Error bounds on the quadrupole moment Θ_xx of nitrosobenzene

Nitrosobenzene, C₆H₅NO, has the SMILES O=Nc1ccccc1, whose order numbers its heavy atoms. It is held planar, with these (y, z) in Å: O1 (0.37, 3.23), N2 (−0.58, 2.47), C3 (−0.24, 1.07), C4 (1.08, 0.59), C5 (1.29, −0.79), C6 (0.21, −1.67), C7 (−1.10, −1.19), C8 (−1.33, 0.19). Hydrogens lie on the outer bisectors, with C–H = 1.09 Å. Ĥ is the Coulomb Hamiltonian of 8 π electrons (48 more are frozen) in 8 orbitals: π₁² π₂² π₃² π₄² of Hartree–Fock (RHF) in cc-pVDZ, and the 4 virtual π combinations closest to the STO-3G space. Its rounded integrals define a finite-basis problem, not the continuum one. Energies are in mEh, with totals counted from E(RHF) = −359.373 Eh. The Fock levels are π₁ −597 (41% on O1), π₂ −511, π₃ −358 (28% on C5), π₄ −355 (33% on C7), π₅ 121 (33% on N2), π₆ 219 (26% each on C5 and C8), π₇ 264 (25% on C6) and π₈ 451. Percentages are uncertified weights of orbitals on atoms and, below, of vectors in excitations i → a of the RHF determinant (only the largest are listed).

ψ is the lowest of 1764 ¹A′ states (in Cs), and A is the quadrupole moment Θ_xx, ½Σq(3x² − r²) over all charges q, about the centre of nuclear charge (in ea₀²). Operators are projected on these states. Atomic orbitals are the valence STO-3G functions, projected on the active orbitals and Löwdin-orthogonalized. Enclose ⟨A⟩ in ψ from the means E, a and standard deviations σ, Δ of Ĥ, A in trial states φ: configuration interaction truncated by excitation rank. A sharp floor under the second level may be used. Bounds are rounded outwards. Widths are taken from the printed bounds; other table entries, intermediate steps and diagnostics use unrounded values.

As an exception, ratios quoted in the text come from the printed numbers. Bounds on sin θ are rounded up, and the worst-case cos θ down.

The one-electron matrix of A has the rounded eigenvalues −0.77, 1.11, 2.11, 4.88, 5.99, 6.65, 7.65, 12.72, and the nuclei and frozen electrons add −39.94. Filling the unrounded ones from either end with 4 pairs gives A₋ = −25.3 ≤ A ≤ A₊ = 26.1. Shell by shell, RHF gives −39.943 (nuclei and frozen electrons) + 2×7.470 (π₁) + 2×4.262 (π₂) + 2×3.547 (π₃) + 2×3.456 (π₄) ≈ −2.47. The determinant's Δ² = 2×2.13² (π₁ → π₅) + 2×2.07² (π₃ → π₇) + 2×1.92² (π₂ → π₅) + 2×1.73² (π₄ → π₆) + 2×1.26² (π₄ → π₇) + 2×0.955² (π₃ → π₆) + … ≈ 6.19², and its σ² = 290² is 13% π₁² → π₅², 7.6% π₁² → π₅ π₇ and 5.9% π₃ π₄ → π₆ π₇. The second ¹A′ level (20% π₄ → π₅), rounded down, is β = 122. A verified Cholesky factorization of Ĥ − β plus a rank-one term proves that only ψ lies below it (this step needs the whole matrix, and is not timed below).

Write ψ = φ cos θ + χ sin θ, with χ ⊥ φ. Any admixture of levels above β adds to the spread of φ's energy, so (Temple, Eckart) tan θ ≤ σ/(β − E), which for CISD is 115.8/(122 + 98.2): at worst, sin θ = 0.466 and cos θ = 0.8847. If B ⪰ 0 has mean b in φ, Cauchy–Schwarz gives ⟨B⟩ ≥ ⟨ψ|B|φ⟩²/b ≥ (b cos θ − Δ sin θ)²/b for a positive bracket (Weinhold). Here a = −2.70 and Δ = 5.136. For B = A + 25.3 the bracket is 22.60×0.8847 − 5.136×0.466 = 17.60, so ⟨A⟩ ≥ −25.3 + 17.60²/22.60 ≈ −11.6. For B = 26.1 − A the bracket is 28.80×0.8847 − 5.136×0.466 = 23.09, so ⟨A⟩ ≤ 26.1 − 23.09²/28.80 ≈ 7.6.

The same steps for each trial state, with the milliseconds taken to find it, give:
φ | dimension | ms | E | σ | a | Δ | sin θ ≤ | lower | upper
RHF | 1 | <0.1 | 0.0 | 290 | −2.47 | 6.19 | 0.922 | −24.9 | 25.1
CISD | 153 | 1 | −98.2 | 116 | −2.70 | 5.14 | 0.466 | −11.6 | 7.6
CISDT | 569 | 16 | −99.5 | 111 | −2.71 | 5.09 | 0.450 | −11.2 | 7.1
CISDTQ | 1195 | 160 | −107.8 | 27.7 | −2.71 | 4.92 | 0.120 | −4.2 | −1.1
CISDTQ5 | 1611 | 390 | −107.9 | 23.7 | −2.71 | 4.91 | 0.103 | −4.0 | −1.4
CISDTQ56 | 1747 | 480 | −108.2 | 2.57 | −2.71 | 4.91 | 0.0112 | −2.83 | −2.59

The RHF value, −2.472, is first excluded by CISDTQ56, and that proves that correlation in this space lowers ⟨A⟩ by 0.11 to 0.36 ea₀². ⟨A⟩ is negative, as CISDTQ is the first to prove. The width at CISDTQ56 is 101% of 0.237, the distance from RHF's −2.472 to the uncertified true −2.709.

Diagonalization (uncertified) gives E₀ = −108.17 and ⟨A⟩ = −2.709, and locates the slack. For some of the trial states, the table compares the bound on sin θ that an exact E₀ would allow with the true value, and then shows what the error χ is made of and how much it changes ⟨A⟩:
φ | E − E₀ | Eckart's √((E − E₀)/(β − E₀)) | true sin θ | χ | unsigned cosine of χ and (A − a)φ | linear term, sin 2θ ⟨χ, Aφ⟩ | ⟨A⟩ − a
CISD | 10 | 0.21 | 0.097 | 67% quadruples | 0.038 | −0.037 | −0.014
CISDT | 8.7 | 0.20 | 0.086 | 83% quadruples | 0.016 | −0.014 | 0.0029
CISDTQ | 0.35 | 0.040 | 0.013 | 59% 6-fold excitations | 0.0021 | −0.00028 | 0.00042
CISDTQ5 | 0.24 | 0.033 | 0.011 | 93% 6-fold excitations | 0.0047 | 0.00049 | 0.00093
CISDTQ56 | 0.0020 | 0.0030 | 0.00079 | 78% 8-fold excitations | 0.00096 | 7.4×10⁻⁶ | 1.2×10⁻⁵

At CISDT, the bound on sin θ is 5.2 times the truth: it allows for an error only 230 above E₀, while the root-mean-square excitation is 1290. For CISDT, (A − a)φ is 86% singles and χ mainly quadruples, and taking the two as parallel overstates the linear term 62-fold.

With CISDTQ56's sin θ ≤ 0.0112, other observables are bounded too:
observable | range | RHF | a | Δ | lower | upper
C6–C8 spin correlation, the scalar product of the π spins on the two atoms | [−0.75, 0.25] | −0.001 | 0.048 | 0.223 | 0.042 | 0.054
dipole moment μ_y, Σqy over all charges q, about the centre of nuclear charge (in D) | [−28.9, 30.7] | 0.05 | 0.30 | 5.78 | 0.16 | 0.44

Varying N2–C3 (moving its two sides rigidly), with new orbitals, CISDTQ56 gives:
N2–C3 | β − E | σ | sin θ ≤ | range | a | Δ | lower | upper
1.30 Å | 219 | 2.43 | 0.0112 | [−23.4, 24.2] | −2.50 | 4.89 | −2.61 | −2.38
1.44 Å | 230 | 2.57 | 0.0112 | [−25.3, 26.1] | −2.71 | 4.91 | −2.83 | −2.59
1.60 Å | 238 | 2.64 | 0.0111 | [−27.8, 28.2] | −2.95 | 4.97 | −3.07 | −2.83
1.70 Å | 240 | 2.66 | 0.0111 | [−29.5, 29.5] | −3.14 | 5.03 | −3.26 | −3.02